Model of an ion on its second red and first blue sidebands: bounds on ⟨a†a⟩

A doublet (σz = ±1, σ₊ = σ₋† = |↑⟩⟨↓|) couples to an untruncated oscillator a. In units of a's quantum,
H = a†a + σz + 0.2(a²σ₊ + a†²σ₋) + 0.6(a†σ₊ + aσ₋).
Enclose ⟨a†a⟩ in the lowest of the states that H connects to |0,↓⟩ (no quanta).

Bounds, which may include a small safety margin, are rounded outwards (lower ones down, upper ones up), and pivots are rounded down. Widths come from the printed numbers.

a²σ₊ annihilates |0,↓⟩, and a†σ₊ and a†²σ₋ alternately generate |0,↓⟩, |1,↑⟩, |3,↓⟩, |4,↑⟩, |6,↓⟩, …. In this chain d(n) = ⟨n|H|n⟩ and β(n) = ⟨n−1|H|n⟩², counting sites from 0.
|3j,↓⟩: d(2j) = 3j − 1, β(2j) = 0.04(3j)(3j−1).
|3j+1,↑⟩: d(2j+1) = (3j+1) + 1 = 3j + 2, β(2j+1) = 0.36(3j+1).
Thus d = −1, 2, 2, 5, 5, 8, 8, 11, … and β = 0, 0.36, 0.24, 1.44, 1.2, 2.52, 2.88, 3.6, ….

The lowest state is a trial state for H + εa†a, whose lowest level therefore obeys E(ε) ≤ E(0) + ε⟨a†a⟩. So E(0) is needed from above, and E(±ε) from below. The state ψ = (200, −40, 7, −1) has Σψ² = 41650 and Σdψ² = −40000 + 3200 + 98 + 5 = −36697, and the links subtract 2(8000√0.36 + 280√0.24 + 7√1.44) ≥ 9891.1, so ⟨H⟩ ≤ (−36697 − 9891.1)/41650 ≤ −1.1185. Its own value of a†a, (1600 + 147 + 4)/41650 ≈ 0.0420, is no bound.

For ε = 0.05, d(2j) = 3.15j − 1 and d(2j+1) = 3.15j + 2.05. For any weight q > 0, a link can lower the energy by at most qψ(n)² + (β/q)ψ(n−1)², by a completed square. So H ≥ diag R, with R(n) = d(n) − q(n) − β(n+1)/q(n+1) and q(0) = 0. The weights q(2j) = 0.8(3j) and q(2j+1) = 0.8(3j+1) give
R(2j) = 3.15j − 1 − 0.8(3j) − 0.45 = 0.75j − 1.45,
R(2j+1) = 3.15j + 2.05 − 0.8(3j+1) − 0.05(3j+2) = 0.6j + 1.15.
Beyond site 3, R(n) ≥ R(4) = 0.05 ≥ x = −1.1168, so there the pivots of H − x, eliminated inwards by p(n) = d(n) − x − β(n+1)/p(n+1), are at least q(n). From q(4) = 4.8, rounding down:
p(3): 6.3168 − 1.2/4.8 → 6.0668
p(2): 3.2668 − 1.44/6.0668 → 3.0294
p(1): 3.1668 − 0.24/3.0294 → 3.0875
p(0): 0.1168 − 0.36/3.0875 → 0.0002
All are positive, so E(0.05) ≥ −1.1168.

For ε = −0.05, d(2j) = 2.85j − 1 and d(2j+1) = 2.85j + 1.95. The same q gives R(2j) = 0.45j − 1.45 and R(2j+1) = 0.3j + 1.05. Beyond site 3, R(n) ≥ R(4) = −0.55 ≥ x = −1.1209, and from q(4) = 4.8:
p(3): 5.9209 − 1.2/4.8 → 5.6709
p(2): 2.9709 − 1.44/5.6709 → 2.7169
p(1): 3.0709 − 0.24/2.7169 → 2.9825
p(0): 0.1209 − 0.36/2.9825 → 0.0001
So E(−0.05) ≥ −1.1209.

Hence ⟨a†a⟩ ≥ (−1.1168 + 1.1185)/0.05 = 0.034 and ⟨a†a⟩ ≤ (−1.1185 + 1.1209)/0.05 = 0.048. With more digits in the energies, and ⟨a†a⟩ ≈ 0.0410 as the scale:
last site kept | ε | lower | upper | width/⟨a†a⟩
1 | ±0.1 | −0.01 | 0.35 | 8.8
1 | ±0.01 | −0.34 | 0.41 | 18
1 | ±0.001 | −3.65 | 3.73 | 180
3 | ±0.1 | 0.0392 | 0.0431 | 0.095
3 | ±0.01 | 0.0397 | 0.0423 | 0.063
3 | ±0.001 | 0.030 | 0.052 | 0.54
6 | ±0.1 | 0.0393 | 0.0430 | 0.090
6 | ±0.01 | 0.04085 | 0.04121 | 0.0088
6 | ±0.001 | 0.041010 | 0.041047 | 9.0e-4

The curvature −E″(0) ≈ 0.035 adds about 0.035|ε| to the width at small ε, while errors in the energies are divided by |ε|. From the row with last site 6 and ε = ±0.001, 0.041010 ≤ ⟨a†a⟩ ≤ 0.041047.